Slowest relaxation of a stirred mixture of 3 species

N particles react by
2A ⇌ 2C, k = 9 forward, 1 back
A + C ⇌ 2B, k = 1 forward, 3 back
at rates k·nn′/N, or k·n(n − 1)/N for like reactants. Bound the master equation's least nonzero decay rate Δ, over all compositions, as N → ∞.

All bounds are rounded outwards (lower ones down, upper ones up). The percentage width comes from the printed bounds.

Write dp/dt = −Hp/N. Detailed balance holds at A:B:C = 1:1:3, so H is similar to a sum of positive terms hᵢⱼ, one for each pair of particles. Two particles: H = [[18,−2], [−18,2]] on AA,CC; H = [[1,−6], [−1,6]] on AC,BB; and H = 0 on any other pair. So a pair term has norm 20.

Upper bounds. The fractions obey a′ = −18a² − ac + 3b² + 2c², b′ = 2ac − 6b², c′ = 18a² − ac + 3b² − 2c². Near an equilibrium, linear observables are eigenfunctions up to an error of order 1/√N, so each nonzero eigenvalue x of the linearized dynamics is at least Δ. Its matrix is minus the Jacobian. For example, by composition A:B:C,
1:1:3 has [[39,−6,−11], [−6,12,−2], [−33,−6,13]]/5, x(5x² − 64x + 144) = 0, so Δ ≤ (32 − 4√19)/5 ≤ 2.9129.

Lower bounds. H² sums products of pair terms that coincide (≥ 0), share one particle (T) or are disjoint (R ≥ 0). If T + tR ≥ κH for n particles and some fixed t, averaging over the n-subsets of N particles gives T + tR(n − 3)/(N − 3) ≥ κH(N − 2)/(n − 2). For large N the left side is at most H², so Δ ≥ κ/(n − 2). For n = 3, κ is the least generalized eigenvalue away from the zero mode. On the classes of connected states on which H acts:
AAA,ACC,BBC: H = [[54,−2,0], [−54,4,−6], [0,−2,6]], T = [[1944,−76,12], [−2052,82,−18], [108,−6,6]], κ² − 37κ + 32 = 0, κ = (37 − √1241)/2
AAB,BCC: H = [[18,−2], [−18,2]], T = [[0,0], [0,0]], κ = 0
AAC,ABB,CCC: H = [[20,−6,−6], [−2,6,0], [−18,0,6]], T = [[146,−114,−36], [−38,6,12], [−108,108,24]], κ² − 5κ − 32 = 0, κ = (5 − 3√17)/2
ABC,BBB: H = [[1,−18], [−1,18]], T = [[12,−216], [−12,216]], κ = 12
That proves nothing.
For n = 4, t = 1, κ is the least generalized eigenvalue away from the zero mode. On the classes of connected states on which H acts:
AAAA,AACC,ABBC,BBBB,CCCC: H = [[108,−2,0,0,0], [−108,24,−6,0,−12], [0,−4,7,−36,0], [0,0,−1,36,0], [0,−18,0,0,12]], T + R = [[9720,−224,12,0,24], [−12096,604,−144,216,−192], [432,−96,60,−1296,48], [0,4,−36,1080,0], [1944,−288,108,0,120]], κ⁴ − 133κ³ + 4168κ² − 28240κ − 115584 = 0, κ = −2.816
AAAB,ABCC,BBBC: H = [[54,−2,0], [−54,4,−18], [0,−2,18]], T + R = [[1944,−76,36], [−2052,106,−270], [108,−30,234]], κ² − 49κ + 464 = 0, κ = (49 − √545)/2
AAAC,AABB,ACCC,BBCC: H = [[57,−6,−6,0], [−3,24,0,−2], [−54,0,9,−6], [0,−18,−3,8]], T + R = [[2490,−444,−276,48], [−222,228,24,−24], [−2484,432,282,−60], [216,−216,−30,36]], (κ − 2)(27κ² − 1414κ + 9600) = 0, κ = 2
AABC,ABBB,BCCC: H = [[20,−18,−6], [−2,18,0], [−18,0,6]], T + R = [[170,−558,−36], [−62,234,12], [−108,324,24]], (κ − 1)(κ − 16) = 0, κ = 1
That proves nothing.

Lower bounds on Δ as n grows. Knabe's version uses only the n-particle gap ε and the pair term's norm, and the other columns are κ/(n − 2):
n | largest matrix | gap ε of H ≥ | Knabe (ε − 20)/(n − 2) | t = 0 | t = 1 | t = 100 | seconds
3 | 3 | 6 | none | fails (≈ −3.7) | fails (≈ −3.7) | fails (≈ −3.7) | 0.01
4 | 5 | 6.706 | none | fails (≈ −2.0) | fails (≈ −1.4) | 1/2 | 0.02
5 | 6 | 8.04 | none | fails (≈ −1.2) | fails (≈ −0.35) | 1.45 | 0.02
7 | 10 | 11.88 | none | fails (≈ −0.38) | 0.721 | 2.31 | 0.03
10 | 18 | 19.38 | none | 0.185 | 1.46 | 2.79 | 0.04
15 | 36 | 34.67 | 1.12 | 0.494 | 2.08 | 2.896 | 0.06
25 | 91 | 65.85 | 1.99 | 0.624 | 2.53 | 2.9085 | 0.1

So 2.9085 ≤ Δ ≤ 2.9129, a width of 0.15% of the upper bound. A worst state (uncertified) at n = 25, t = 100 has mean composition 19:22:59%, against 20:20:60% for the best equilibrium above.